Temple's inequality for a linear rotor in an axial field

(a) A linear rotor has H = L² + V with V = cos²θ, in units of its rotational constant. E₀ is its lowest energy. Enclose E₀ from the mean and variance of H in simple states, with a proved bound on the next level.
(b) As in (a), with V = 2 cos²θ.
(c) As in (a), with V = 4 cos²θ.

Bounds are rounded outwards (lower ones down, upper ones up), and energy variances are rounded up. Gaps and percentages come from the rounded numbers as printed.

(a) The ground state has no node, so work among functions of θ alone. Here ∇²ψ = ψ″ + ψ′ cot θ, with weight sin θ. With c = cos θ ∈ [−1, 1], V = c².

Let E₁ be the next level in this sector. Without V, level n is n(n + 1). Since
  V = c² ≥ 0
min–max gives E₁ ≥ 2.

If E₁ ≥ ρ, then (H − E₀)(H − ρ) ≥ 0, so a state of mean energy η < ρ and variance σ² gives Temple's bounds η − σ²/(ρ − η) ≤ E₀ ≤ η. Take ρ = 2.

For ψ = 1 − 3c²/20, Hψ = −3c⁴/20 + c²/10 + 3/10. Averaging over the normalized measure, ⟨cⁿ⁺²⟩/⟨cⁿ⟩ = (n + 1)/(n + 3) and odd moments vanish, so ⟨c²⟩ = 1/3, ⟨c⁴⟩ = 1/5, ⟨c⁶⟩ = 1/7 and ⟨c⁸⟩ = 1/9. Then
  ‖ψ‖² = ⟨9c⁴/400 − 3c²/10 + 1⟩ = 9/2000 − 1/10 + 1 = 1809/2000
  (ψ, Hψ) = ⟨9c⁶/400 − 33c⁴/200 + 11c²/200 + 3/10⟩ = 9/2800 − 33/1000 + 11/600 + 3/10 = 12119/42000
  ‖Hψ‖² = ⟨9c⁸/400 − 3c⁶/100 − 2c⁴/25 + 3c²/50 + 9/100⟩ = 1/400 − 3/700 − 2/125 + 1/50 + 9/100 = 1291/14000
so η = (12119/42000)/(1809/2000) = 12119/37989 and σ² = (1291/14000)/(1809/2000) − (12119/37989)² < 0.000182. Thus E₀ ≥ 12119/37989 − 0.000182/(2 − 12119/37989) > 0.318905.

So 0.318905 ≤ E₀ ≤ 0.319014, a gap of 0.034% of the zero-point energy. Numerically (uncertified) E₀ ≈ 0.3190001. On the same scale the lower bound misses it by 0.030%, and the upper by 0.0044%. Weinstein's η − σ, which is first order in σ, gives only E₀ ≥ 0.305522 for this state.

(b) With c = cos θ ∈ [−1, 1], V = 2c².

Without V, level n is n(n + 1). Since
  V = 2c² ≥ 0
min–max gives E₁ ≥ 2.

Take ρ = 2.

For ψ = 1 − 7c²/25, (H − 1)ψ = −14c⁴/25 + 3c²/5 − 11/25. Averaging over the normalized measure, ⟨cⁿ⁺²⟩/⟨cⁿ⟩ = (n + 1)/(n + 3) and odd moments vanish, so ⟨c²⟩ = 1/3, ⟨c⁴⟩ = 1/5, ⟨c⁶⟩ = 1/7 and ⟨c⁸⟩ = 1/9. Then
  ‖ψ‖² = ⟨49c⁴/625 − 14c²/25 + 1⟩ = 49/3125 − 14/75 + 1 = 7772/9375
  (ψ, (H − 1)ψ) = ⟨98c⁶/625 − 91c⁴/125 + 452c²/625 − 11/25⟩ = 14/625 − 91/625 + 452/1875 − 11/25 = −604/1875
  ‖(H − 1)ψ‖² = ⟨196c⁸/625 − 84c⁶/125 + 533c⁴/625 − 66c²/125 + 121/625⟩ = 196/5625 − 12/125 + 533/3125 − 22/125 + 121/625 = 3572/28125
so η = 1 + (−604/1875)/(7772/9375) = 1188/1943 and σ² = (3572/28125)/(7772/9375) − (755/1943)² < 0.00221. Thus E₀ ≥ 1188/1943 − 0.00221/(2 − 1188/1943) > 0.60983.

So 0.60983 ≤ E₀ ≤ 0.61143, a gap of 0.26% of the zero-point energy. Numerically (uncertified) E₀ ≈ 0.611314. On the same scale the lower bound misses it by 0.24%, and the upper by 0.019%. Weinstein's η − σ, which is first order in σ, gives only E₀ ≥ 0.56441 for this state.

(c) With c = cos θ ∈ [−1, 1], V = 4c².

Without V, level n is n(n + 1). Since
  V = 4c² ≥ 0
min–max gives E₁ ≥ 2.

Take ρ = 2.

For ψ = 1 − c²/2, (H − 1)ψ = 3c²/2 − 2c⁴. Averaging over the normalized measure, ⟨cⁿ⁺²⟩/⟨cⁿ⟩ = (n + 1)/(n + 3) and odd moments vanish, so ⟨c²⟩ = 1/3, ⟨c⁴⟩ = 1/5, ⟨c⁶⟩ = 1/7 and ⟨c⁸⟩ = 1/9. Then
  ‖ψ‖² = ⟨c⁴/4 − c² + 1⟩ = 1/20 − 1/3 + 1 = 43/60
  (ψ, (H − 1)ψ) = ⟨c⁶ − 11c⁴/4 + 3c²/2⟩ = 1/7 − 11/20 + 1/2 = 13/140
  ‖(H − 1)ψ‖² = ⟨4c⁸ − 6c⁶ + 9c⁴/4⟩ = 4/9 − 6/7 + 9/20 = 47/1260
so η = 1 + (13/140)/(43/60) = 340/301 and σ² = (47/1260)/(43/60) − (39/301)² < 0.0353. Thus E₀ ≥ 340/301 − 0.0353/(2 − 340/301) > 1.0890.

So 1.0890 ≤ E₀ ≤ 1.1296, a gap of 3.6% of the zero-point energy. Numerically (uncertified) E₀ ≈ 1.12773. On the same scale the lower bound misses it by 3.4%, and the upper by 0.17%. Weinstein's η − σ, which is first order in σ, gives only E₀ ≥ 0.9416 for this state.